Raising a lower bound with batches of operators: 11 electrons in 8 orbitals of CH₂=CHCH₂···H···F with H1 1.49 Å from C2 and 1.05 Å from F

The reacting complex CH₂=CHCH₂···H···F, with H1 1.49 Å from C2 and 1.05 Å from F, in a straight line. Bond lengths in Å: C3–C4 1.32. We keep 11 electrons in 8 localized ROHF/6-31G* orbitals of the doublet, and freeze the other 22. Filled in the mean field: 1 = s(F), 2 = σ(H1–F), 3 = p(F), 4 = p′(F), 5 = π(C3–C4). Half filled: 6 = sp(C2). Empty: 7 = π*(C3–C4), 8 = σ*(C2–H1–F).

Let a_p and b_p remove an up and a down electron from orbital p, and E_pq = a_p†a_q + b_p†b_q. Then H = Σ h_pq E_pq + ½ Σ (pq|rs) (E_pq E_rs − δ_qr E_ps) is defined by these rounded integrals, with h_pq = h_qp and (pq|rs) = (qp|rs) = (rs|pq). Any others are set to zero. That can drop small repulsion integrals, apart from their mean field, which we add to h. With that and the rounding, this H is only a model of the active space. Energies are in millihartree.
h11 = −7088, h22 = −6404, h33 = −6511, h44 = −6512, h55 = −2298, h66 = −3330, h77 = −1938, h88 = −4293, h12 = −522, h15 = 1, h16 = −226, h18 = −183, h25 = −41, h26 = 842, h27 = −36, h28 = −895, h35 = 1, h45 = −2, h56 = −274, h57 = −172, h58 = 103, h67 = 162, h68 = 868, h78 = −31
(11|11) = 966, (11|22) = 647, (11|33) = 845, (11|44) = 845, (11|55) = 138, (11|66) = 285, (11|77) = 136, (11|88) = 485, (22|22) = 837, (22|33) = 709, (22|44) = 709, (22|55) = 169, (22|66) = 366, (22|77) = 165, (22|88) = 657, (33|33) = 892, (33|44) = 803, (33|55) = 144, (33|66) = 295, (33|77) = 142, (33|88) = 522, (44|44) = 892, (44|55) = 145, (44|66) = 296, (44|77) = 142, (44|88) = 522, (55|55) = 438, (55|66) = 263, (55|77) = 454, (55|88) = 197, (66|66) = 495, (66|77) = 261, (66|88) = 429, (77|77) = 498, (77|88) = 193, (88|88) = 640
(12|12) = 49, (13|13) = 150, (14|14) = 150, (16|16) = 25, (18|18) = 32, (23|23) = 55, (24|24) = 55, (26|26) = 63, (28|28) = 157, (34|34) = 44, (38|38) = 20, (48|48) = 20, (56|56) = 33, (57|57) = 125, (67|67) = 22, (68|68) = 84
(11|12) = −24, (11|16) = 89, (11|18) = −25, (11|26) = −143, (11|27) = 8, (11|28) = 166, (11|56) = 26, (11|57) = 13, (11|58) = −14, (11|67) = −20, (11|68) = −129, (22|12) = 77, (22|18) = 69, (22|26) = −124, (22|28) = 75, (22|56) = 41, (22|57) = 18, (22|58) = −18, (22|67) = −30, (22|68) = −136, (33|12) = 46, (33|16) = 43, (33|18) = 30, (33|26) = −144, (33|27) = 8, (33|28) = 160, (33|56) = 28, (33|57) = 14, (33|58) = −15, (33|67) = −21, (33|68) = −130, (44|12) = 46, (44|16) = 43, (44|18) = 30, (44|26) = −144, (44|27) = 8, (44|28) = 160, (44|56) = 28, (44|57) = 14, (44|58) = −15, (44|67) = −21, (44|68) = −130, (55|16) = −14, (55|25) = −9, (55|26) = 25, (55|28) = −11, (55|56) = −39, (55|57) = 18, (55|67) = 21, (55|68) = 34, (66|16) = −29, (66|18) = 15, (66|25) = 15, (66|26) = 40, (66|27) = −9, (66|28) = −19, (66|56) = 65, (66|57) = 23, (66|58) = 18, (66|67) = −49, (66|68) = 61, (66|78) = −16, (77|16) = −13, (77|25) = −10, (77|26) = 25, (77|28) = −10, (77|56) = −45, (77|57) = 16, (77|67) = 27, (77|68) = 35, (88|12) = 34, (88|16) = −18, (88|18) = 53, (88|25) = 16, (88|26) = −33, (88|28) = −33, (88|56) = 57, (88|57) = 23, (88|58) = −9, (88|67) = −41, (88|68) = −71
(12|16) = −24, (12|18) = 36, (12|26) = −19, (12|28) = 24, (12|68) = −12, (13|23) = 49, (13|38) = 24, (14|24) = 49, (14|48) = 24, (16|18) = −22, (16|26) = −16, (16|28) = 19, (16|68) = −14, (18|68) = −14, (23|36) = −15, (23|38) = 26, (24|46) = −15, (24|48) = 26, (25|28) = −10, (26|28) = −74, (26|56) = 9, (26|68) = 48, (28|68) = −20, (36|38) = −9, (46|48) = −9, (56|57) = 21, (56|67) = −22, (56|68) = 13, (57|67) = −31, (58|68) = 17, (67|68) = −10, (68|78) = −10

E₀ is the lowest energy of this finite-basis H for 11 electrons with total spin 1/2. ⟨H⟩ is linear in the moments γ_pq = ⟨E_pq⟩ and Γ(pq|rs) = ⟨E_pq E_rs⟩ − δ_qr γ_ps, the spin-free one- and two-electron reduced density matrices (RDMs). As H is real, we can take the state to be real, with γ_pq = γ_qp and Γ(pq|rs) = Γ(rs|pq) = Γ(qp|sr). Minimizing ⟨H⟩ over all values of the moments that meet a chosen set of necessary conditions is a semidefinite program, and gives a lower bound (the variational 2-RDM method, or bootstrap).

Our operators are the excitations E_pq, the triplet excitations M_pq = √6 b_p†a_q, the singlet pairs S_pq = b_q a_p + b_p a_q, the triplet pairs T_pq = √6 a_q a_p, the hole pairs S† and T†, and c_p = √2 a_p and c†. The square roots only clear fractions. Averaging a state over all directions of its spin leaves γ and Γ unchanged, so we always do so, for trial states too. Then γ and Γ determine the averages of our operators' products.

The N-representability conditions that we impose are:
- Sum rules, two for the number of electrons and one for the total spin: Σ γ_pp = 11, Σ_r Γ(pq|rr) = 10γ_pq and Σ Γ(pq|qp) = −40.
- Box bounds: 0 ≤ γ_pp ≤ 2, 0 ≤ Γ(pp|qq) ≤ 4, and any other γ is within ±1 and Γ within ±2.
- ⟨A†A⟩ ≥ 0 for each single operator A above.
- The square O†O has ⟨O†O⟩ ≥ 0 for every real combination O of the operators in a chosen basis, so that their moment matrix ⟨A†B⟩ is positive semidefinite. It has a block for each type of operator, and the constant 1 counts as type E. Complete blocks give the P (S, T), Q (S†, T†) and G (E, M) conditions.

This H is small enough to diagonalize, so we do that first. To make a trial state, we take the main kets of the exact lowest state, and optimize and round their amplitudes. This trial state, which we don't normalize, gives an upper bound. In its kets, pq creates the singlet pair a_p†b_q† + a_q†b_p†, pp creates a_p†b_p†, and a lone p creates a_p†.
ψ = 200|11 22 33 44 55 6⟩ − 34|11 22 33 44 77 6⟩ − 17|11 22 33 44 67 5⟩ − 16|11 33 44 55 88 6⟩ + 11|11 33 44 55 68 2⟩ − 10|11 22 33 44 77 5⟩ − 10|11 33 44 55 66 8⟩ − 8|11 22 33 44 57 6⟩ + 8|11 22 33 44 66 7⟩ − 8|11 33 44 55 66 2⟩ + 4|11 22 33 44 55 7⟩ + 4|11 28 33 44 55 6⟩ + 4|22 33 44 55 66 1⟩ − 4|22 33 44 55 68 1⟩ − 3|11 22 33 44 66 5⟩ + 3|11 33 44 77 88 6⟩ − 3|12 33 44 55 88 6⟩ + 2|11 22 33 44 88 5⟩ − 2|11 22 33 55 88 6⟩ − 2|11 22 44 55 88 6⟩ − 2|11 33 44 55 88 2⟩ − 2|12 33 44 55 66 8⟩ − 2|22 33 44 55 66 8⟩ − 2|22 33 44 55 88 6⟩ + 2|28 33 44 55 66 1⟩ − |11 25 33 44 77 6⟩ + |11 33 44 55 67 2⟩ − |11 33 44 56 88 7⟩ + |11 33 44 66 77 8⟩ − |11 33 44 68 77 2⟩ − |18 22 33 44 55 6⟩
Its energy is U ≈ −34480.629, and its correlation energy, counted from its first ket, is 49. The orbitals hold 2.00, 1.98, 2.00, 2.00, 1.93, 1.00, 0.07 and 0.02 electrons. By the gap we mean U minus the lower bound, and by a gain or loss a rise or fall of the lower bound. We also solve with complete blocks beforehand, and use that bound and E₀ to judge our progress and decide when to stop.

We start from 56 operators, and add 39 by a quick search that, after each solve, takes the candidate with the highest estimated gain per operator. That gives this basis:
Complete blocks: T, T†
Block E: E11, E12, E16, E18, E21, E22, E26, E27, E28, E33, E44, E52, E55, E56, E57, E58, E62, E66, E67, E68, E75, E77, E82, E86, E87, E88
Block S†: S11†, S12†, S18†, S22†, S26†, S28†, S33†, S44†, S55†, S66†, S68†, S77†, S88†
The bound is then −34570.8.

For a large molecule, one solve for each operator is too slow, so here we add batches of up to 9. A candidate is an operator or small group that would give its block a negative eigenvalue at the minimizer, and its square is that of the lowest eigenvector. In each round we shortlist up to 80 candidates, by cheap estimates that use ψ. Choices are made before rounding, and ties or very near ties are broken arbitrarily. Gains, losses and computed bounds follow from the rounded gaps, so a very small gain or loss shows as zero. Moments, matrix entries, weights and other diagnostics are each rounded from unrounded values, so they can disagree in the last digits, or show as zero when small. Numbers are computed in floating point unless they are called proved. Proved bounds are rounded outwards, and the windows between them come from the printed numbers, as do percentages. By the minimizer we mean the optimal moments, taken near their analytic centre if they aren't unique.

If a square averages to −v at the minimizer, forcing it up to zero should raise the bound by about kv²/2, where k is its stiffness. A new operator often gains more than that, since it allows other squares too. One extra solve gives the stiffness of every square: 1/k = gᵀ(∇²Φ)⁻¹g, where g is the gradient of that average with respect to the independent moments, and Φ = −μ Σ log det is the interior-point solver's barrier, summed over the blocks and scalar inequalities, at the central path's point with μ = gap/200.

Candidates can overlap, if they push the minimizer the same way. With C_ij = g_iᵀ(∇²Φ)⁻¹g_j, the overlap of two is C_ij/√(C_ii C_jj), and a batch's joint estimate is the maximum of w·v − wᵀCw/2 over weights w ≥ 0. We fill batches in several ways: by violation per operator, by estimate per operator, by whatever adds most to the joint estimate per operator, and by estimate within each of the two most promising blocks, if that gives a full batch that is new. To offset the factors √6, we divide the violations in blocks M, T and T† by 3 before comparing them. We then solve again for each batch and keep the best. The gains of single candidates and pairs are shown only for comparison, and the pairs are mostly those with the lowest and highest overlaps.

The dual solution is a certificate: it writes ⟨H⟩ as the bound plus nonnegative terms, such as weighted squares. A term's slack is its value in ψ, so the slacks add up to the gap and show where the bound, or ψ, falls short. In a tight certificate, an operator's square can therefore have a large weight only if the operator nearly annihilates ψ. A certificate's split into squares isn't unique, so squares that we quote in different places can come from different splits.

Round 1. The gap is 90.2.
Terms with most slack, taking at most one from each block: the square of E57 − 0.94 E67 + 0.57 E56 + 0.54 E75 + … with weight 71 has 21; the square of T56† − 0.36 T67† + 0.23 T28† + 0.14 T57† + … with weight 48 has 18.
The candidates in any of the batches:
add | lowest eigenvector of the enlarged matrix | eigenvalue −v | eigenvector's square in ψ | k | kv²/2 | gain
E15 | 0.7 E15 + 0.3 E22 + 0.3 E88 + 0.2 E68 + … | −0.12 | 0.018 | 3.1 | <0.1 | 1.7
E25 | 0.7 E25 − 0.4 E28 − 0.3 E22 + 0.2 E44 + … | −0.18 | 0.031 | 92 | 1.5 | 2.7
E34 | 0.7 E34 + 0.4 E77 − 0.3 E44 + 0.3 E68 + … | −0.13 | 0.013 | 0.37 | <0.1 | 0.0
E61 | 0.4 E68 + 0.4 E66 − 0.4 E28 − 0.09 E61 + … | −0.0051 | 0.020 | 76 | <0.1 | 1.2
E65 | 0.7 E67 − 0.6 E65 − 0.2 E66 − 0.2 E27 + … | −0.60 | 0.27 | 100 | 18 | 22.6
E72 | 0.5 E58 − 0.5 E56 − 0.4 E87 − 0.2 E72 + … | −0.044 | 0.10 | 120 | 0.1 | 0.5
E76 | 0.7 E56 − 0.5 E76 + 0.4 E57 − 0.3 E67 + … | −0.45 | 0.14 | 97 | 10 | 23.5
E78 | 0.7 E78 − 0.7 E87 + 0.09 E27 + 0.07 E57 + … | −1.0 | 0.05 | 2.5 | 1.3 | 5.0
E81 | 0.7 E68 + 0.5 E28 − 0.2 E87 − 0.08 E81 + … | −0.011 | 0.055 | 310 | <0.1 | 1.3
E85 | 0.5 E68 + 0.5 E58 + 0.4 E66 + 0.2 E85 + … | −0.10 | 0.14 | 78 | 0.4 | 3.2
M44, M68 | 0.8 M68 + 0.6 M44 | −0.43 | 0.015 | 16 | 1.5 | 0.3
M57, M66, M76 | 0.8 M57 + 0.5 M66 + 0.3 M76 | −1.1 | 0.83 | 17 | 10 | 13.0
M78, M87 | 0.7 M78 + 0.7 M87 | −2.7 | 0.14 | 0.25 | 0.9 | 0.5
S77, S88 | 0.7 S88 − 0.7 S77 | −1.8 | 0.08 | 0.57 | 0.9 | 0.4
S15† | 0.7 S15† − 0.4 S11† − 0.4 S55† + 0.4 S22† + … | −0.17 | 0.003 | 0.19 | <0.1 | 0.2
S16† | 0.8 S16† − 0.5 S66† + 0.3 S28† − 0.2 S18† + … | −0.12 | 0.058 | 2.4 | <0.1 | 3.9
S17† | 0.7 S17† − 0.5 S66† − 0.3 S26† − 0.2 S18† + … | −0.079 | 0.030 | 1.4 | <0.1 | 1.0
S25† | 0.7 S25† − 0.4 S22† + 0.4 S66† − 0.3 S28† + … | −0.33 | 0.011 | 28 | 1.5 | 3.1
S27† | 0.7 S27† + 0.5 S18† − 0.3 S28† − 0.3 S12† + … | −0.10 | 0.10 | 6.2 | <0.1 | 0.7
S56† | 0.8 S56† − 0.4 S55† − 0.3 S77† + 0.3 S66† + … | −0.87 | 0.37 | 19 | 7.2 | 15.9
S56†, S67† | 0.7 S56† − 0.4 S67† − 0.4 S55† + 0.3 S66† + … | −1.4 | 0.34 | 16 | 16 | 40.3
S57† | 0.7 S66† + 0.6 S57† + 0.3 S26† + 0.2 S77† + … | −0.26 | 0.10 | 42 | 1.4 | 3.8
S58† | 0.5 S22† + 0.4 S55† − 0.4 S26† − 0.3 S58† + … | −0.044 | 0.024 | 7.8 | <0.1 | 0.4
S67† | 0.7 S55† + 0.5 S67† − 0.4 S66† + 0.2 S28† + … | −0.29 | 0.21 | 26 | 1.1 | 2.8
Some pairs of them:
one | other | overlap | gain from both
E61 | S56†, S67† | −0.22 | 41.6
E72 | S17† | 0.01 | 1.6
E78 | M78, M87 | 0.99 | 5.0
M78, M87 | S77, S88 | 1.00 | 0.5
The batches:
filled by | candidates | sum of estimates | joint estimate | gain
most violated | E78; S77, S88; S56†; E65; M78, M87; E76; S25† | 39.8 | 31 | 57.4
highest estimates | E65; E76; S56†, S67†; M57, M66, M76; S25†; E25 | 57.0 | 31 | 58.8
best joint estimate | E65; S56†; S25†; S57†; E76; M44, M68; E61; S67† | 40.7 | 38 | 60.0
block E only | E65; E76; E25; E78; E85; E72; E15; E81; E34 | 31.3 | 23 | 51.1
block S† only | S56†, S67†; S25†; S57†; S27†; S16†; S58†; S17†; S15† | 18.9 | 17 | 50.4
We keep E61, E65, E76, M44, M68, S25†, S56†, S57† and S67†.

Round 2. The gap is 30.2.
Terms with most slack: the square of E68 + 0.55 E66 − 0.48 E18 + 0.35 E26 + … with weight 120 has 6; the square of S22† + 0.68 S66† + 0.61 S56† + 0.55 S11† + … with weight 41 has 4.4; the square of T68 + 0.99 T28 − 0.49 T18 − 0.16 T67 + … with weight 24 has 2.5.
The candidates in any of the batches:
add | eigenvector | −v | in ψ | k | kv²/2 | gain
E25 | 0.7 E25 − 0.4 E87 − 0.3 E57 + 0.3 E27 + … | −0.073 | 0.022 | 54 | 0.1 | 0.3
E37 | 0.7 E37 − 0.5 E67 − 0.3 E27 + 0.2 E88 + … | −0.11 | 0.011 | 0.16 | <0.1 | 0.0
E47 | 0.7 E47 + 0.6 E67 − 0.3 E88 + 0.2 E57 + … | −0.12 | 0.016 | 0.16 | <0.1 | 0.0
E78 | 0.7 E78 + 0.6 E87 − 0.3 E67 − 0.1 E68 + … | −0.27 | 0.039 | 1.4 | 0.1 | 1.0
E85 | 0.7 E68 − 0.4 E58 + 0.2 E56 + 0.08 E85 + … | −0.011 | 0.024 | 540 | <0.1 | 0.6
M16 | 0.8 M68 − 0.5 M16 + 0.4 M44 | −0.012 | 0.015 | 700 | 0.1 | 0.1
M21 | 0.9 M68 + 0.4 M44 − 0.3 M21 | −0.013 | 0.023 | 940 | 0.1 | 0.2
M28 | 0.8 M68 − 0.5 M28 + 0.3 M44 | −0.033 | 0.033 | 340 | 0.2 | 0.4
M33 | 0.8 M68 + 0.6 M33 + … | −0.30 | 0.015 | 31 | 1.4 | 2.3
M58 | 0.9 M68 + 0.5 M58 + 0.1 M44 | −0.046 | 0.018 | 100 | 0.1 | 0.3
M78, M87 | 0.7 M78 − 0.7 M87 + … | −0.63 | 0.13 | 0.12 | <0.1 | 0.2
M81 | M68 + 0.2 M44 + 0.05 M81 | −0.015 | 0.038 | 850 | 0.1 | 0.2
M85 | M68 + 0.2 M44 − 0.07 M85 | −0.027 | 0.046 | 490 | 0.2 | 0.3
M86 | M68 + 0.1 M44 − 0.1 M86 | −0.038 | 0.059 | 310 | 0.2 | 0.4
M88 | 0.7 M88 − 0.6 M68 − 0.3 M44 | −0.024 | 0.0076 | 190 | 0.1 | 0.2
S55, S77 | S77 + 0.2 S55 | −0.031 | 0.018 | 180 | 0.1 | 0.1
S66, S88 | 0.9 S88 + 0.5 S66 | −0.027 | 0.029 | 73 | <0.1 | 0.0
S77, S88 | 0.7 S88 + 0.7 S77 | −0.35 | 0.070 | 0.26 | <0.1 | 0.0
S27† | 0.7 S27† − 0.6 S55† + 0.3 S18† + 0.2 S25† + … | −0.093 | 0.017 | 6.4 | <0.1 | 0.3
Some pairs of them:
one | other | overlap | gain from both
E78 | S77, S88 | 0.97 | 1.0
M16 | M88 | 0.10 | 0.3
M33 | S66, S88 | −0.40 | 3.0
M78, M87 | S77, S88 | 1.00 | 0.2
The batches:
filled by | candidates | sum of estimates | joint estimate | gain
most violated | E78; S77, S88; E47; E37; M78, M87; M33; S27† | 1.5 | 1.5 | 3.4
highest estimates | M33; M86; M28; M85; E25; M58; M81; M21; M88 | 2.5 | 1.9 | 5.2
best joint estimate | M33; M86; E25; S66, S88; M28; E85; S55, S77 | 2.0 | 2.6 | 5.5
block M only | M33; M86; M28; M85; M58; M81; M21; M88; M16 | 2.5 | 1.8 | 4.9
We keep E25, E85, M28, M33, M86, S55, S66, S77 and S88.

Round 3. The gap is 24.69.
Slack in each block or other part of the certificate, leaving out any that rounds to zero: single operators 1.3, E 12.5, M 0.7, S 0.7, S† 4.3, T 3.8, T† 1.4.
The candidates in any of the batches:
add | eigenvector | −v | in ψ | k | kv²/2 | gain
E34 | 0.7 E34 − 0.3 E44 + 0.3 E77 + 0.3 E55 + … | −0.074 | 0.0018 | 0.10 | <0.01 | 0.00
E37 | 0.7 E37 − 0.6 E67 + 0.3 E88 − 0.2 E57 + … | −0.081 | 0.015 | 0.13 | <0.01 | 0.00
E43 | 0.7 E43 − 0.4 E33 + 0.3 E77 + 0.3 E55 + … | −0.070 | 0.0019 | 0.092 | <0.01 | 0.00
E46 | 0.7 E46 − 0.5 E77 + 0.3 E56 − 0.3 E55 + … | −0.075 | 0.0076 | 0.12 | <0.01 | 0.00
E47 | 0.7 E47 + 0.6 E67 − 0.2 E88 + 0.1 E57 + … | −0.10 | 0.015 | 0.13 | <0.01 | 0.00
E78 | 0.7 E78 + 0.3 E58 − 0.3 E67 − 0.3 E68 + … | −0.086 | 0.020 | 4.6 | 0.02 | 0.84
E81 | 0.7 E68 + 0.6 E28 + 0.2 E21 − 0.05 E81 + … | −0.0058 | 0.018 | 10000 | 0.17 | 0.96
M12 | 0.6 M12 − 0.5 M44 + 0.4 M28 − 0.4 M33 + … | −0.021 | 0.010 | 990 | 0.22 | 0.56
M16 | 0.6 M16 − 0.5 M33 − 0.4 M44 − 0.3 M68 + … | −0.013 | 0.012 | 480 | 0.04 | 0.14
M18 | 0.8 M18 − 0.4 M44 + 0.4 M28 − 0.2 M33 + … | −0.052 | 0.014 | 300 | 0.41 | 1.69
M21 | 0.8 M68 + 0.4 M44 − 0.4 M28 − 0.3 M21 + … | −0.016 | 0.033 | 760 | 0.10 | 0.35
M22 | 0.6 M22 − 0.5 M28 + 0.5 M68 + 0.3 M44 + … | −0.014 | 0.022 | 1200 | 0.12 | 0.39
M66 | 0.6 M28 − 0.5 M68 − 0.5 M44 − 0.07 M66 + … | −0.012 | 0.032 | 3100 | 0.22 | 0.31
M78 | 0.7 M68 + 0.7 M78 + 0.1 M44 − 0.04 M33 + … | −0.037 | 0.047 | 42 | 0.03 | 0.08
M82 | 0.9 M28 − 0.4 M44 − 0.3 M33 − 0.1 M82 + … | −0.042 | 0.025 | 1200 | 1.1 | 1.19
M85 | M68 − 0.2 M28 + 0.2 M44 − 0.05 M85 + … | −0.013 | 0.043 | 540 | 0.05 | 0.09
M88 | 0.7 M88 + 0.4 M28 − 0.4 M44 − 0.3 M68 + … | −0.042 | 0.020 | 440 | 0.39 | 0.70
S12 | 0.8 S88 + 0.5 S66 + 0.1 S77 − 0.05 S12 + … | −0.0057 | 0.029 | 170 | <0.01 | 0.09
S16 | 0.9 S88 + 0.5 S66 − 0.1 S16 − 0.03 S77 + … | −0.016 | 0.049 | 96 | 0.01 | 0.22
S18 | 0.8 S77 + 0.6 S18 + 0.2 S55 + 0.09 S88 + … | −0.065 | 0.017 | 9.2 | 0.02 | 0.06
S22 | 0.9 S88 + 0.5 S66 + 0.1 S22 + 0.06 S77 + … | −0.043 | 0.015 | 220 | 0.20 | 1.03
S28 | 0.7 S77 − 0.6 S28 + 0.2 S88 + 0.1 S55 + … | −0.047 | 0.010 | 30 | 0.03 | 0.26
S56 | 0.8 S77 − 0.5 S88 − 0.2 S56 + 0.2 S55 + … | −0.032 | 0.025 | 270 | 0.14 | 0.44
S57 | 0.7 S88 + 0.6 S57 + 0.4 S66 − 0.07 S77 + … | −0.022 | 0.020 | 180 | 0.04 | 0.11
S67 | 0.6 S88 + 0.5 S66 − 0.5 S67 + 0.3 S77 + … | −0.023 | 0.021 | 150 | 0.04 | 0.21
S68 | 0.7 S77 − 0.6 S68 − 0.3 S66 − 0.3 S88 + … | −0.064 | 0.0080 | 8.8 | 0.02 | 0.40
S27† | 0.7 S27† + 0.6 S18† + 0.3 S66† − 0.1 S12† + … | −0.067 | 0.013 | 16 | 0.04 | 0.49
S34† | 0.7 S34† − 0.5 S33† − 0.5 S44† − 0.04 S88† + … | −0.081 | 0.0048 | 0.026 | <0.01 | 0.00
Some pairs of them:
one | other | overlap | gain from both
E34 | S34† | 0.84 | 0.01
E46 | E47 | −0.59 | 0.04
E47 | S12 | 0.00 | 0.09
S12 | S22 | 0.97 | 1.29
The batches:
filled by | candidates | sum of estimates | joint estimate | gain
most violated | E47; E78; S34†; E37; E46; E34; E43; S27†; S18 | 0.08 | 0.07 | 1.15
highest estimates | M82; M18; M88; M12; M66; S22; E81; S56; M22 | 2.97 | 2.4 | 6.90
best joint estimate | M82; M18; M66; S22; M88; E81; S56; M78; S28 | 2.69 | 2.5 | 6.23
block M only | M82; M18; M88; M12; M66; M22; M21; M85; M16 | 2.65 | 1.9 | 5.42
block S only | S22; S56; S57; S67; S28; S18; S68; S16; S12 | 0.50 | 0.35 | 4.30
We keep E81, M12, M18, M22, M66, M82, M88, S22 and S56.

Round 4. The gap is 17.79.
Slack by part: single operators 1.0, E 8.0, M 2.0, S 0.8, S† 2.7, T 2.3, T† 1.0.
Terms with most slack: the square of E66 + 0.92 E68 + 0.7 E26 + 0.55 E55 + … with weight 102 has 2.5; the square of S11† + 0.97 S22† + 0.79 S44† + 0.78 S33† + … with weight 45 has 1.5; the square of M22 − 0.92 M28 + 0.84 M18 + 0.69 M88 + … with weight 21 has 1.3.
The candidates in any of the batches:
add | eigenvector | −v | in ψ | k | kv²/2 | gain
E17 | 0.7 E17 − 0.5 E88 + 0.2 E87 − 0.2 E22 + … | −0.11 | 0.010 | 1.1 | 0.01 | 0.06
E34 | 0.7 E34 − 0.4 E44 + 0.3 E88 + 0.3 E77 + … | −0.070 | 0.0019 | 0.066 | <0.01 | 0.00
E47 | 0.7 E47 + 0.6 E67 − 0.2 E88 − 0.2 E87 + … | −0.076 | 0.015 | 0.10 | <0.01 | 0.00
E78 | 0.7 E78 − 0.6 E18 − 0.3 E67 − 0.2 E68 + … | −0.14 | 0.017 | 8.4 | 0.08 | 0.84
M11 | 0.6 M18 − 0.5 M28 + 0.4 M11 + 0.4 M22 + … | −0.0036 | 0.011 | 5200 | 0.03 | 0.24
M16 | 0.6 M16 − 0.5 M33 − 0.4 M44 + 0.3 M18 + … | −0.0075 | 0.0033 | 980 | 0.03 | 0.27
M17 | 0.7 M17 + 0.7 M88 − 0.09 M33 − 0.09 M44 + … | −0.32 | 0.014 | 0.24 | 0.01 | 0.02
M21 | 0.6 M28 − 0.5 M18 − 0.5 M22 + 0.2 M21 + … | −0.0046 | 0.012 | 3800 | 0.04 | 0.28
M26 | 0.5 M26 + 0.5 M33 + 0.4 M44 − 0.4 M88 + … | −0.021 | 0.011 | 670 | 0.15 | 0.96
M52 | 0.7 M28 − 0.5 M22 − 0.4 M18 − 0.1 M52 + … | −0.0047 | 0.020 | 1900 | 0.02 | 0.15
M55 | 0.7 M18 + 0.6 M55 − 0.3 M88 − 0.2 M22 + … | −0.044 | 0.020 | 24 | 0.02 | 0.21
M62 | 0.8 M28 − 0.3 M18 − 0.3 M68 + 0.08 M62 + … | −0.010 | 0.018 | 2800 | 0.14 | 0.47
M67 | 0.8 M88 + 0.5 M67 − 0.2 M68 − 0.1 M22 + … | −0.054 | 0.047 | 67 | 0.10 | 0.33
M78 | 0.7 M18 + 0.7 M78 + 0.1 M68 − 0.09 M12 + … | −0.30 | 0.033 | 0.62 | 0.03 | 0.09
S12 | S88 + 0.3 S66 + 0.1 S22 − 0.05 S12 + … | −0.0050 | 0.013 | 7000 | 0.09 | 0.21
S16 | S88 + 0.3 S66 + 0.1 S22 − 0.05 S16 + … | −0.0025 | 0.017 | 4500 | 0.01 | 0.09
S18 | 0.8 S77 + 0.6 S18 + 0.2 S55 − 0.08 S56 + … | −0.028 | 0.010 | 35 | 0.01 | 0.02
S18, S78 | 0.7 S78 − 0.6 S18 − 0.2 S77 − 0.2 S66 + … | −0.22 | 0.010 | 1.7 | 0.04 | 0.23
S33 | S88 + 0.3 S66 + 0.1 S22 + 0.03 S33 + … | −0.0048 | 0.016 | 4900 | 0.06 | 0.15
S44 | S88 + 0.3 S66 + 0.1 S22 + 0.04 S44 + … | −0.0051 | 0.016 | 4700 | 0.06 | 0.16
S57 | 0.7 S57 + 0.7 S88 + 0.2 S66 + 0.09 S77 + … | −0.017 | 0.0079 | 220 | 0.03 | 0.04
S67 | 0.7 S88 − 0.6 S67 + 0.2 S66 + 0.2 S56 + … | −0.031 | 0.018 | 180 | 0.09 | 0.14
S68 | 0.7 S77 − 0.7 S68 + 0.1 S55 − 0.1 S66 + … | −0.11 | 0.007 | 7.2 | 0.04 | 0.09
S78 | 0.8 S78 − 0.5 S66 − 0.4 S77 + 0.1 S56 + … | −0.067 | 0.0082 | 55 | 0.12 | 0.19
Some pairs of them:
one | other | overlap | gain from both
E17 | M17 | −0.17 | 0.08
E78 | S18, S78 | 0.94 | 0.98
M17 | S33 | 0.00 | 0.18
M78 | S18, S78 | 0.99 | 0.38
The batches:
filled by | candidates | sum of estimates | joint estimate | gain
most violated | E78; E17; S18, S78; S68; M17; M78; E47; E34 | 0.21 | 0.11 | 1.16
highest estimates | M26; M62; S78; M67; S12; S67; E78; S44; S33 | 0.89 | 0.73 | 3.60
best joint estimate | M26; S78; E78; M67; S12; M62; S67; S57; M55 | 0.82 | 0.80 | 4.19
block M only | M26; M62; M67; M21; M11; M78; M16; M55; M52 | 0.56 | 0.46 | 3.16
block S only | S78; S12; S67; S44; S33; S68; S57; S16; S18 | 0.51 | 0.36 | 1.89
We keep E78, M26, M55, M62, M67, S12, S57, S67 and S78. Since E78 takes an electron from the nearly empty σ*(C2–H1–F), it nearly annihilates ψ, and its square averages to only 0.022 there. The new certificate has E78 in the square of E78 − 0.5 E66 + 0.35 E25 − 0.19 E77 + …, with weight 35, and its cross terms with E78 supply −13 of the coefficient −62 of γ78 in ⟨H⟩.

Round 5. The gap is 13.60.
The candidates in any of the batches:
add | eigenvector | −v | in ψ | k | kv²/2 | gain
E17 | 0.7 E17 − 0.4 E67 + 0.4 E78 + 0.2 E66 + … | −0.036 | 0.010 | 1.8 | <0.01 | 0.03
E34 | 0.7 E34 − 0.4 E44 + 0.3 E88 + 0.3 E77 + … | −0.062 | 0.0019 | 0.051 | <0.01 | 0.00
E36 | 0.7 E36 + 0.5 E77 + 0.3 E55 − 0.3 E56 + … | −0.043 | 0.0045 | 0.064 | <0.01 | 0.00
E37 | 0.7 E37 − 0.7 E67 − 0.1 E57 + 0.1 E65 + … | −0.052 | 0.012 | 0.074 | <0.01 | 0.00
E43 | 0.7 E43 − 0.4 E33 + 0.3 E88 + 0.3 E77 + … | −0.061 | 0.0018 | 0.050 | <0.01 | 0.00
E46 | 0.7 E46 − 0.5 E77 − 0.3 E55 + 0.3 E56 + … | −0.058 | 0.0059 | 0.064 | <0.01 | 0.00
E47 | 0.7 E47 + 0.7 E67 + 0.1 E57 − 0.1 E65 + … | −0.072 | 0.013 | 0.075 | <0.01 | 0.00
M11 | 0.6 M22 + 0.5 M11 − 0.5 M55 − 0.3 M12 + … | −0.0052 | 0.015 | 640 | 0.01 | 0.11
M21 | 0.6 M22 − 0.5 M55 − 0.4 M12 − 0.3 M21 + … | −0.0074 | 0.018 | 320 | 0.01 | 0.10
M25 | 0.6 M12 + 0.4 M55 − 0.4 M18 + 0.3 M25 + … | −0.0054 | 0.015 | 430 | 0.01 | 0.04
M52 | 0.7 M22 − 0.4 M55 − 0.3 M68 + 0.2 M52 + … | −0.014 | 0.028 | 440 | 0.04 | 0.15
M56 | 0.7 M28 − 0.4 M56 + 0.3 M55 + 0.3 M18 + … | −0.018 | 0.018 | 570 | 0.09 | 0.31
M61 | 0.8 M28 − 0.5 M18 − 0.2 M68 − 0.025 M61 + … | −0.0018 | 0.010 | 8000 | 0.01 | 0.12
M65 | 0.7 M28 + 0.4 M55 − 0.3 M22 + 0.05 M65 + … | −0.0051 | 0.018 | 1800 | 0.02 | 0.08
M81 | 0.7 M28 − 0.6 M18 − 0.2 M33 + 0.03 M81 + … | −0.0042 | 0.010 | 3700 | 0.03 | 0.25
M87 | 0.8 M88 + 0.3 M68 − 0.3 M22 − 0.2 M87 + … | −0.0053 | 0.035 | 770 | 0.01 | 0.07
S11 | 0.9 S88 + 0.2 S66 + 0.2 S77 + 0.018 S11 + … | −0.0013 | 0.010 | 570 | <0.01 | 0.05
S16 | 0.7 S88 + 0.7 S78 − 0.1 S66 − 0.05 S16 + … | −0.0020 | 0.010 | 230 | <0.01 | 0.03
S18 | 0.8 S77 + 0.6 S18 + 0.2 S55 − 0.1 S67 + … | −0.028 | 0.011 | 40 | 0.02 | 0.02
S26 | 0.8 S78 − 0.4 S66 + 0.4 S67 + 0.06 S26 + … | −0.0037 | 0.0059 | 330 | <0.01 | 0.03
S27 | 0.6 S78 + 0.6 S57 − 0.3 S66 − 0.2 S27 + … | −0.0026 | 0.0078 | 830 | <0.01 | 0.04
S28 | 0.7 S28 − 0.6 S88 + 0.4 S57 − 0.1 S77 + … | −0.0038 | 0.0065 | 5500 | 0.04 | 0.21
S33 | S88 + 0.2 S66 + 0.1 S56 + 0.023 S33 + … | −0.0020 | 0.011 | 370 | <0.01 | 0.07
S44 | S88 + 0.2 S66 + 0.1 S56 + 0.023 S44 + … | −0.0022 | 0.011 | 350 | <0.01 | 0.08
S68 | 0.6 S68 − 0.5 S78 + 0.5 S66 − 0.4 S67 + … | −0.016 | 0.0010 | 660 | 0.08 | 0.28
S34† | 0.7 S34† − 0.5 S33† − 0.5 S44† + … | −0.063 | 0.0011 | 0.014 | <0.01 | 0.00
S46† | 0.7 S46† + 0.5 S44† + 0.5 S66† + 0.1 S56† + … | −0.047 | 0.0018 | 0.014 | <0.01 | 0.00
c3†, c4† | 0.7 c3† − 0.7 c4† | −0.022 | 0.0002 | 69 | 0.02 | 0.00
Some pairs of them:
one | other | overlap | gain from both
E34 | S34† | 0.87 | 0.00
E36 | M65 | 0.00 | 0.08
E46 | E47 | −0.67 | 0.02
M11 | M21 | 0.94 | 0.13
The batches:
filled by | candidates | sum of estimates | joint estimate | gain
most violated | E47; S34†; E34; E43; E46; E37; S46†; E36; E17 | 0.00 | <0.01 | 0.08
highest estimates | M56; S68; M52; S28; M81; M65; S18; M61; M87 | 0.34 | 0.32 | 1.81
best joint estimate | M56; S68; S28; M81; M61; S18; M65; c3†, c4† | 0.31 | 0.34 | 1.74
block M only | M56; M52; M81; M65; M61; M87; M21; M11; M25 | 0.23 | 0.15 | 1.19
block S only | S68; S28; S18; S27; S26; S44; S33; S11; S16 | 0.14 | 0.15 | 1.30
We keep M52, M56, M61, M65, M81, M87, S18, S28 and S68.

Round 6. The gap is 11.79.
Slack by part: single operators 0.1, E 5.2, M 2.4, S 1.0, S† 1.7, T 0.9, T† 0.5.
The candidates in any of the batches:
add | eigenvector | −v | in ψ | k | kv²/2 | gain
E34 | 0.7 E34 − 0.4 E44 + 0.3 E88 + 0.3 E77 + … | −0.073 | 0.0019 | 0.044 | <0.01 | 0.00
E36 | 0.7 E36 + 0.5 E77 + 0.3 E55 − 0.3 E56 + … | −0.051 | 0.0056 | 0.056 | <0.01 | 0.00
E37 | 0.7 E37 − 0.7 E67 − 0.1 E57 + 0.1 E65 + … | −0.060 | 0.013 | 0.065 | <0.01 | 0.00
E43 | 0.7 E43 − 0.4 E33 + 0.3 E88 + 0.3 E77 + … | −0.072 | 0.0019 | 0.044 | <0.01 | 0.00
E46 | 0.7 E46 − 0.5 E77 − 0.3 E55 + 0.2 E56 + … | −0.067 | 0.0049 | 0.056 | <0.01 | 0.00
E47 | 0.7 E47 + 0.7 E67 − 0.1 E65 + 0.1 E57 + … | −0.077 | 0.013 | 0.065 | <0.01 | 0.00
M11 | 0.5 M11 − 0.5 M55 + 0.4 M22 − 0.4 M68 + … | −0.0058 | 0.016 | 1100 | 0.02 | 0.10
M16 | 0.8 M16 − 0.3 M55 + 0.3 M22 + 0.3 M26 + … | −0.0076 | 0.0095 | 99 | <0.01 | 0.16
M21 | 0.6 M22 − 0.5 M55 − 0.4 M12 − 0.2 M21 + … | −0.0045 | 0.020 | 680 | 0.01 | 0.06
M25 | 0.5 M55 + 0.5 M25 − 0.4 M88 + 0.3 M26 + … | −0.013 | 0.030 | 500 | 0.04 | 0.15
M27 | 0.4 M33 + 0.4 M44 − 0.4 M22 − 0.2 M27 + … | −0.0018 | 0.0085 | 1700 | <0.01 | 0.04
M57 | 0.6 M12 + 0.5 M28 − 0.4 M44 − 0.2 M57 + … | −0.0042 | 0.0074 | 360 | <0.01 | 0.02
M58 | 0.5 M88 + 0.5 M68 − 0.4 M58 + 0.4 M44 + … | −0.010 | 0.026 | 110 | 0.01 | 0.04
M77 | 0.7 M77 + 0.7 M18 − 0.2 M22 + 0.1 M67 + … | −0.10 | 0.015 | 1.6 | 0.01 | 0.60
M85 | 0.6 M68 + 0.3 M55 + 0.3 M12 − 0.022 M85 + … | −0.0024 | 0.016 | 2800 | 0.01 | 0.05
S11 | 0.7 S88 + 0.5 S78 − 0.3 S67 + 0.009 S11 + … | −0.00033 | 0.013 | 74 | <0.01 | 0.02
S16 | 0.7 S88 + 0.5 S78 − 0.4 S67 − 0.04 S16 + … | −0.0013 | 0.015 | 650 | <0.01 | 0.03
S17 | 0.8 S78 − 0.4 S17 + 0.3 S77 − 0.2 S66 + … | −0.020 | 0.017 | 0.15 | <0.01 | 0.00
S25 | 0.6 S77 + 0.5 S88 + 0.4 S68 + 0.014 S25 + … | −0.00038 | 0.0058 | 9900 | <0.01 | 0.02
S26 | 0.7 S68 + 0.4 S28 + 0.4 S66 + 0.06 S26 + … | −0.0024 | 0.0052 | 13000 | 0.04 | 0.12
S27 | 0.5 S57 − 0.5 S88 − 0.4 S68 − 0.2 S27 + … | −0.0020 | 0.0060 | 6800 | 0.01 | 0.09
S33 | 0.8 S88 + 0.4 S78 − 0.3 S67 + 0.017 S33 + … | −0.0010 | 0.012 | 51 | <0.01 | 0.06
S44 | 0.8 S88 + 0.3 S78 − 0.3 S67 + 0.018 S44 + … | −0.0011 | 0.012 | 47 | <0.01 | 0.07
S58 | 0.6 S58 + 0.4 S88 + 0.4 S68 + 0.3 S28 + … | −0.011 | 0.013 | 830 | 0.05 | 0.14
S34† | 0.7 S34† − 0.5 S33† − 0.5 S44† + … | −0.073 | 0.0010 | 0.012 | <0.01 | 0.00
S45† | 0.7 S45† + 0.5 S44† + 0.4 S55† + 0.3 S56† + … | −0.035 | 0.0048 | 0.013 | <0.01 | 0.00
S46† | 0.7 S46† + 0.5 S44† + 0.5 S66† + 0.2 S56† + … | −0.045 | 0.0014 | 0.012 | <0.01 | 0.00
c3†, c4† | 0.7 c3† − 0.7 c4† | −0.027 | 0.0002 | 67 | 0.02 | 0.01
Some pairs of them:
one | other | overlap | gain from both
E34 | S34† | 0.87 | 0.01
E43 | S34† | 0.86 | 0.01
E46 | E47 | −0.66 | 0.03
S17 | c3†, c4† | 0.00 | 0.01
The batches:
filled by | candidates | sum of estimates | joint estimate | gain
most violated | E47; S34†; E34; E43; E46; E37; E36; S46†; S45† | 0.00 | <0.01 | 0.06
highest estimates | S58; M25; S26; M11; S27; c3†, c4†; M85; M77 | 0.20 | 0.15 | 1.32
best joint estimate | S58; S26; M25; M11; c3†, c4†; M16; M77; M27 | 0.18 | 0.16 | 1.43
block M only | M25; M11; M85; M77; M21; M58; M57; M16; M27 | 0.10 | 0.08 | 1.35
block S only | S58; S26; S27; S25; S16; S44; S17; S33; S11 | 0.10 | 0.08 | 0.58
We keep M11, M16, M25, M27, M77, S26, S58, c3† and c4†. Since M25 puts an electron into the nearly full σ(H1–F), it nearly annihilates ψ, and its square averages to only 0.071 there.

Round 7. The gap is 10.36.
Terms with most slack: the square of M88 − 0.78 M28 + 0.73 M18 − 0.47 M77 + … with weight 27 has 1.3; the square of E77 + 0.99 E55 + 0.77 E68 + 0.74 E26 + … with weight 97 has 1.2; the square of S56† − 0.69 S55† + 0.42 S57† − 0.29 S66† + … with weight 28 has 0.9.
The candidates in any of the batches:
add | eigenvector | −v | in ψ | k | kv²/2 | gain
E36 | 0.7 E36 + 0.4 E77 + 0.3 E55 − 0.2 E57 + … | −0.032 | 0.0032 | 0.049 | <0.01 | 0.00
E37 | 0.7 E37 − 0.6 E67 + 0.2 E66 + 0.1 E65 + … | −0.047 | 0.011 | 0.057 | <0.01 | 0.00
E45 | 0.7 E45 − 0.4 E67 − 0.3 E66 + 0.3 E25 + … | −0.024 | 0.011 | 0.050 | <0.01 | 0.00
E46 | 0.7 E46 − 0.4 E77 − 0.3 E55 + 0.2 E56 + … | −0.056 | 0.0049 | 0.048 | <0.01 | 0.00
E47 | 0.7 E47 + 0.6 E67 + 0.1 E57 − 0.1 E66 + … | −0.074 | 0.011 | 0.057 | <0.01 | 0.00
E72 | 0.5 E68 + 0.3 E56 − 0.3 E22 + 0.03 E72 + … | −0.0017 | 0.012 | 6800 | 0.01 | 0.08
M21 | 0.6 M16 − 0.5 M11 − 0.4 M88 − 0.2 M21 + … | −0.0014 | 0.0069 | 4500 | <0.01 | 0.03
M46 | 0.7 M46 − 0.5 M77 − 0.3 M44 + 0.2 M56 + … | −0.089 | 0.011 | 0.010 | <0.01 | 0.00
M57 | 0.6 M16 − 0.6 M28 − 0.3 M57 + 0.3 M18 + … | −0.013 | 0.015 | 210 | 0.02 | 0.05
M58 | 0.5 M44 − 0.5 M28 − 0.5 M58 + 0.4 M33 + … | −0.010 | 0.0086 | 63 | <0.01 | 0.13
M72 | 0.7 M77 − 0.3 M22 − 0.3 M16 + 0.013 M72 + … | −0.00095 | 0.021 | 3300 | <0.01 | 0.02
M75 | 0.7 M18 − 0.7 M28 − 0.2 M68 + 0.03 M75 + … | −0.0034 | 0.0078 | 480 | <0.01 | 0.01
M76 | 0.6 M77 + 0.5 M28 − 0.4 M18 − 0.06 M76 + … | −0.0093 | 0.022 | 1100 | 0.05 | 0.21
M78 | 0.6 M77 − 0.4 M78 − 0.4 M44 − 0.3 M18 + … | −0.0064 | 0.023 | 380 | 0.01 | 0.05
M85 | 0.6 M68 + 0.4 M28 + 0.3 M44 − 0.03 M85 + … | −0.0036 | 0.014 | 3900 | 0.03 | 0.10
S25 | 0.6 S77 − 0.5 S88 − 0.4 S57 − 0.03 S25 + … | −0.0013 | 0.010 | 2500 | <0.01 | 0.03
S27 | 0.5 S77 − 0.5 S58 + 0.4 S88 + 0.3 S27 + … | −0.0030 | 0.011 | 3000 | 0.01 | 0.08
S36† | 0.7 S36† − 0.5 S33† − 0.5 S66† − 0.2 S56† + … | −0.022 | 0.0016 | 0.011 | <0.01 | 0.00
S45† | 0.7 S45† + 0.4 S44† + 0.4 S55† + 0.3 S56† + … | −0.029 | 0.0051 | 0.012 | <0.01 | 0.00
S46† | 0.7 S46† + 0.5 S44† + 0.5 S66† + 0.1 S56† + … | −0.044 | 0.0017 | 0.011 | <0.01 | 0.00
c5† | 0.7 c4† − 0.7 c3† + 0.2 c5† | −0.0046 | 0.0036 | 280 | <0.01 | 0.00
Some pairs of them:
one | other | overlap | gain from both
E46 | E47 | −0.64 | 0.01
E46 | S46† | 0.55 | 0.00
E47 | M46 | 0.61 | 0.01
M46 | M76 | 0.00 | 0.21
The batches:
filled by | candidates | sum of estimates | joint estimate | gain
most violated | E47; E46; E37; S46†; E36; M46; S45†; E45; S36† | 0.00 | <0.01 | 0.07
highest estimates | M76; M85; M57; S27; E72; M78; M21; M58; c5† | 0.13 | 0.10 | 0.71
best joint estimate | M76; M85; M57; M21; M78; c5†; E72; S27; S25 | 0.13 | 0.10 | 0.57
block M only | M76; M85; M57; M78; M21; M58; M75; M72; M46 | 0.11 | 0.10 | 1.71
We keep M21, M46, M57, M58, M72, M75, M76, M78 and M85. To see why M57 and M75 go together, note that M57|11 22 33 44 77 6⟩ = −M75|11 22 33 44 55 6⟩. These kets have amplitudes −34 and 200 in ψ, so they cancel in M57 − 0.17 M75. Its square averages to 0.034 in ψ, against 0.20 for M57 alone. The new certificate has M75 in the square of M57 − 0.18 M75 − 0.16 M77 + 0.1 M66 + …, with weight 64, and its cross terms with M75 supply 71 of the coefficient 125 of Γ(57|57) in ⟨H⟩.

With 63 operators added, the bound is −34489.28 and the gap is 8.65. We stop here, because none of the batches that we try next would close even a twentieth of the gap.

Gains from completing one block: E → 0.33; M → 0.44; S → 0.18; S† → 1.87.
Completing every block, which gives all of P, Q and G, would leave a gap of 6.41. Adding the T1 and T2 conditions as well, ⟨O†O + OO†⟩ ≥ 0 for every cubic O, would leave 1.297.

The sum-of-squares certificate for the conditions that we chose, rounded to rational numbers and verified in exact arithmetic, proves E₀ ≥ −34489.29. These are some of its main squares:
weight | operator | slack
204 | E77 + 0.98 E55 + 0.5 E68 + 0.4 E26 + … | 0.8
145 | M28 + 0.14 M22 − 0.13 M33 − 0.13 M44 + … | 0.7
138 | E28 − 0.56 E66 − 0.4 E88 − 0.36 E68 + … | 0.6
64 | M57 − 0.18 M75 − 0.15 M77 + 0.1 M66 + … | 0.6
60 | E57 + 0.25 E56 + 0.23 E66 + 0.19 E75 + … | 0.2
24 | S77 + 0.19 S55 + 0.15 S67 − 0.14 S56 + … | 0.1
The sum E55 + E77 counts the electrons in π(C3–C4) and π*(C3–C4) together, and that number fluctuates much less than its parts: its variance is 0.0046 in ψ, against 0.13 for E77 alone.

With the trial state, we have proved −34489.29 ≤ E₀ ≤ −34480.62, a window of 8.67, or 18% of ψ's correlation energy. Our earlier diagonalization gave E₀ ≈ −34481.72, so the lower bound is off by 7.57 and the upper by 1.10.